Two equal rooms joined by two doors

The hard box 0 < x < 4, 0 < y < 5 has a thin hard wall at x = 2, open for 0 < y < 2 and 3 < y < 5. Bound the lowest levels of the continuum −∇².

Bounds, including those on the lowest level's shift, are rounded outwards (lower ones down, upper ones up). Gaps and the shift come from the printed numbers.

Without the wall, the first levels are 41π²/400 = 1.012 and 89π²/400 = 2.196. With the doors shut, the first is 29π²/100 = 2.86219. At energy E, the mode sin qy with q = mπ/5 has κ = √(q² − E), and with unit value at the wall and zero at both ends, its slope drops there by D = 2κ coth 2κ.

Weinstein's method lowers the levels by relaxing ψ = 0 on the wall to the single condition ∫gψ dy = 0. Take g = 12 on (2, 2.25), 5 on (2.25, 2.75) and 12 on (2.75, 3), so that G = ∫g sin qy dy = [12 cos(2q) − 7 cos(9q/4) + 7 cos(11q/4) − 12 cos(3q)]/q. At E = 1.85:

m | κ | D | G | G²/D ≤
1 | 1.20632i | −2.702 | 8.318 | −25.60
3 | 1.305 | 2.638 | −6.929 | 18.20
5 | 2.832 | 5.664 | 4.488 | 3.56
7 | 4.1826 | 8.365 | −1.578 | 0.30
9 | 5.489 | 10.98 | −1.134 | 0.12
11 | 6.776 | 13.55 | 3.074 | 0.70
13 | 8.054 | 16.11 | −3.904 | 0.95
15 | 9.326 | 18.65 | 3.597 | 0.70
17 | 10.594 | 21.19 | −2.413 | 0.28
19 | 11.86 | 23.72 | 0.805 | 0.03

The modes that the table skips have G = 0. The later terms add at most 0.56, for a total of at most −0.2. A negative total means that the constraint removes the one level below E, so λ₁ ≥ 1.85. From above, let ψ solve −∇²ψ = Eψ in each room. Across the doors it is piecewise linear, with 0 at the ends and 1 at 1, 1 at 1.5, 1 at 3.5 and 1 at 4. Its transform is F = [sin(q) + 2 sin(3q/2) − 2 sin(2q) − 2 sin(3q) + 2 sin(7q/2) + sin(4q)]/q². At E = 1.97:

m | κ | D | F | F²D ≤
1 | 1.255076i | −3.4323 | 1.5386 | −8.125
3 | 1.2582 | 2.5494 | 1.5450 | 6.086
5 | 2.8106 | 5.621 | −0.4053 | 0.924
7 | 4.1683 | 8.337 | −0.156 | 0.203
9 | 5.478 | 10.96 | 0.1834 | 0.369
11 | 6.767 | 13.53 | −0.123 | 0.205
13 | 8.047 | 16.09 | 0.045 | 0.033
15 | 9.320 | 18.64 | 0.045 | 0.038
17 | 10.59 | 21.18 | −0.0481 | 0.050
19 | 11.855 | 23.71 | −0.004 | 0.001

The modes that the table skips have F = 0. The later terms add at most 0.085, for a total of at most −0.131. This has the sign of ∫|∇ψ|² − Eψ², so λ₁ ≤ 1.97. With several functions of each kind the sums become matrices, whose negative eigenvalues count the levels. The first row below starts afresh, with a constant g on each piece of wall and a single hat function in each door, and later rows subdivide these, most finely near the wall's tips. Levels that the first row already fixes to within 0.05% are left out.

functions g, ψ | λ₁ | λ₂ | λ₅ | λ₁'s gap/shift | time
1, 2 | 1.82 to 2.09 | 2.19 to 2.60 | 4.72 to 4.84 | 28% | 0.1 s
4, 6 | 1.854 to 1.923 | 2.393 to 2.463 | 4.730 to 4.815 | 7.1% | 0.2 s
8, 12 | 1.875 to 1.893 | 2.413 to 2.431 | 4.730 to 4.741 | 1.8% | 0.2 s
18, 26 | 1.8827 to 1.8843 | 2.420 to 2.422 | 4.730 to 4.733 | 0.16% | 0.3 s

The shift of λ₁ from the shut room is 0.9778 to 0.9795, and the table divides by the first. This shift is also the splitting from the lowest odd state, since that ignores the doors.